A particle in a polyomino of 21 squares

· · · A B C ·
· · · D E · ·
· · · F G H I
J · · K L M N
O P Q R S T ·
· U · · · · ·

A to U are unit squares. Bound the lowest eigenvalue λ of the continuum −∇² in the lettered region, with ψ = 0 on its walls. Which shared edges matter most to the lower bound?

Bounds are rounded outwards (lower ones down, upper ones up). Gaps and losses come from the printed bounds.

Enlarging the region lowers λ, so the enclosing 7×6 box gives λ ≥ π²(1/49 + 1/36) ≥ 0.4755. Rounding it into a disc of the same area 21 also lowers it (Faber–Krahn), so λ ≥ 2.4048²π/21 ≥ 0.8651. Along a wall-to-wall chord of length ℓ, the kinetic energy is at least π²/ℓ² per unit probability. Summed over the axis-parallel chords through a point, 1/ℓ² is 1/36 + 1/25 = 61/900 in R and S; 1/25 + 1/16 = 41/400 in F, G, K and L; 1/36 + 1/9 = 5/36 in T; 1/25 + 1/9 = 34/225 in A and B; 1/16 + 1/9 = 25/144 in H and M; 1/36 + 1/4 = 5/18 in O and P; and no less in C, D, E, I, J, N, Q and U. So λ ≥ 61π²/900 ≥ 0.6689.

The inscribed 3×3 rectangle FGHKLMRST gives λ ≤ 2π²/9 ≤ 2.194. A better trial state mixes the normalized ground states of three rectangles, each extended by zero: u₁ on FGHKLMRST (3×3, level 2.194), u₂ on ABDEFGKLRS (2×5, level 2.863) and u₃ on FGHIKLMN (4×2, level 3.085). Where they overlap, (∫uᵢuⱼ, ∫∇uᵢ·∇uⱼ) is (0.593, 0.886) for u₁u₂; (0.722, 1.24) for u₁u₃; (0.442, 0.448) for u₂u₃. These are rounded to the safe side, and ψ = 10u₁ + 5u₂ + 4u₃ has ∫ψ² ≥ 275.74 and ∫|∇ψ|² ≤ 546.055, so λ ≤ 1.981.

Hersch's method gives each shared edge its own number p, and adds p∫ψ² over that edge to the energy on one side and −p∫ψ² on the other, which changes nothing in total. Each square then separates into intervals with these Robin coefficients at their ends (∞ at walls), and λ is at least the lowest square's level. The table gives each interval's two coefficients and its ground state, with rounded constants and coordinates measured within the square, and adds up the exact levels, each rounded down.

square | x ends: ground state | y ends: ground state | level ≥
A | (∞, 0.03): sin(1.59x) | (−1.28, ∞): sinh(0.943(1−y)) | 2.527 − 0.889 = 1.638
B | (−0.03, 2.88): sin(1.16(1−x) + 0.38) | (−0.9, ∞): sin(0.542(1−y)) | 1.349 + 0.294 = 1.643
C | (−2.88, ∞): sinh(2.86(1−x)) | (∞, ∞): sin(πy) | −8.187 + 9.869 = 1.682
D | (∞, −0.38): sin(1.28x) | (−0.57, 1.28): sinh(0.126(1−y) + 0.099) | 1.645 − 0.016 = 1.629
E | (0.38, ∞): sin(1.78(1−x)) | (−1.21, 0.9): cosh(1.24(1−y) + 0.92) | 3.171 − 1.545 = 1.626
F | (∞, −0.53): sin(1.13x) | (−0.11, 0.57): cos(0.586y + 0.19) | 1.284 + 0.343 = 1.627
G | (0.53, 0.65): cos(1.03x − 0.47) | (−0.21, 1.21): sin(0.744(1−y) + 0.55) | 1.070 + 0.554 = 1.624
H | (−0.65, 0.95): sinh(0.538(1−x) + 0.64) | (−0.26, ∞): sin(1.39(1−y)) | −0.290 + 1.918 = 1.628
I | (−0.95, ∞): sin(0.385(1−x)) | (−0.45, ∞): sin(1.22(1−y)) | 0.148 + 1.479 = 1.627
J | (∞, ∞): sin(πx) | (−2.88, ∞): sinh(2.86(1−y)) | 9.869 − 8.187 = 1.682
K | (∞, −0.61): sin(1.04x) | (0.5, 0.11): cos(0.741y − 0.59) | 1.082 + 0.549 = 1.631
L | (0.61, 0.29): cos(0.904x − 0.59) | (0.71, 0.21): cos(0.898y − 0.67) | 0.817 + 0.807 = 1.624
M | (−0.29, 1.5): sin(0.739(1−x) + 0.46) | (1.07, 0.26): cos(1.04y − 0.80) | 0.546 + 1.087 = 1.633
N | (−1.5, ∞): sinh(1.29(1−x)) | (∞, 0.45): sin(1.81y) | −1.659 + 3.290 = 1.631
O | (∞, −2.14): sinh(2.07x) | (∞, 2.88): sin(2.44y) | −4.299 + 5.948 = 1.649
P | (2.14, −2.08): sinh(2.08x + 2.1) | (2.88, ∞): sin(2.44(1−y)) | −4.323 + 5.948 = 1.625
Q | (2.08, −2.86): cosh(2.86x + 0.92) | (∞, ∞): sin(πy) | −8.197 + 9.869 = 1.672
R | (2.86, −0.61): sin(0.535x + 0.18) | (∞, −0.5): sin(1.17y) | 0.286 + 1.358 = 1.644
S | (0.61, 0.29): cos(0.904x − 0.59) | (∞, −0.71): sin(0.906y) | 0.817 + 0.821 = 1.638
T | (−0.29, ∞): sin(1.36(1−x)) | (∞, −1.07): sinh(0.461y) | 1.851 − 0.213 = 1.638
U | (∞, ∞): sin(πx) | (∞, −2.88): sinh(2.86y) | 9.869 − 8.187 = 1.682

Hence λ ≥ 1.624, set by G and L. Subdividing tightens this. Each row below uses the optimal p on its grid for the lower bound, and Rayleigh–Ritz with piecewise biquadratic functions for the upper one. Graded parts grow as 1:3:5:… from both ends.

parts per side | numbers p | functions | lower | upper | gap/upper | time
1 | 27 | 55 | 1.629 | 1.735 | 6.1% | 7 ms
2 equal | 138 | 277 | 1.668 | 1.722 | 3.1% | 20 ms
4 equal | 612 | 1225 | 1.693 | 1.718 | 1.5% | 40 ms
8 equal | 2568 | 5137 | 1.705 | 1.717 | 0.70% | 0.2 s
8 graded | 2568 | 5137 | 1.7094 | 1.7152 | 0.34% | 0.2 s
16 graded | 10512 | 21025 | 1.7133 | 1.7150 | 0.099% | 1.1 s

The certificate's 1.624 closes 89% of the gap between Faber–Krahn's 0.8651 and the upper bound 1.7150.

The undivided squares give 1.629 with optimal p. Here one edge at a time is held at p = 0, a plain Neumann cut, and the others are re-optimized.

edge | size of its best p | λ ≥ | loss
M–N | 1.50 | 1.480 | 0.149
E–G | 1.21 | 1.482 | 0.147
M–T | 1.07 | 1.503 | 0.126
L–S | 0.72 | 1.511 | 0.118
K–L | 0.61 | 1.530 | 0.099
G–H | 0.65 | 1.543 | 0.086
F–G | 0.53 | 1.568 | 0.061
L–M | 0.29 | 1.593 | 0.036
Q–R | 2.87 | 1.598 | 0.031
H–I | 0.95 | 1.599 | 0.030
R–S | 0.62 | 1.608 | 0.021
G–L | 0.21 | 1.608 | 0.021
K–R | 0.50 | 1.611 | 0.018
H–M | 0.26 | 1.612 | 0.017

No other edge costs more than the last row. The largest p, 2.89 at B–C (tied with two others), isn't the most needed: its two squares hold 0.2% of the best trial state, and those of M–N hold 16%.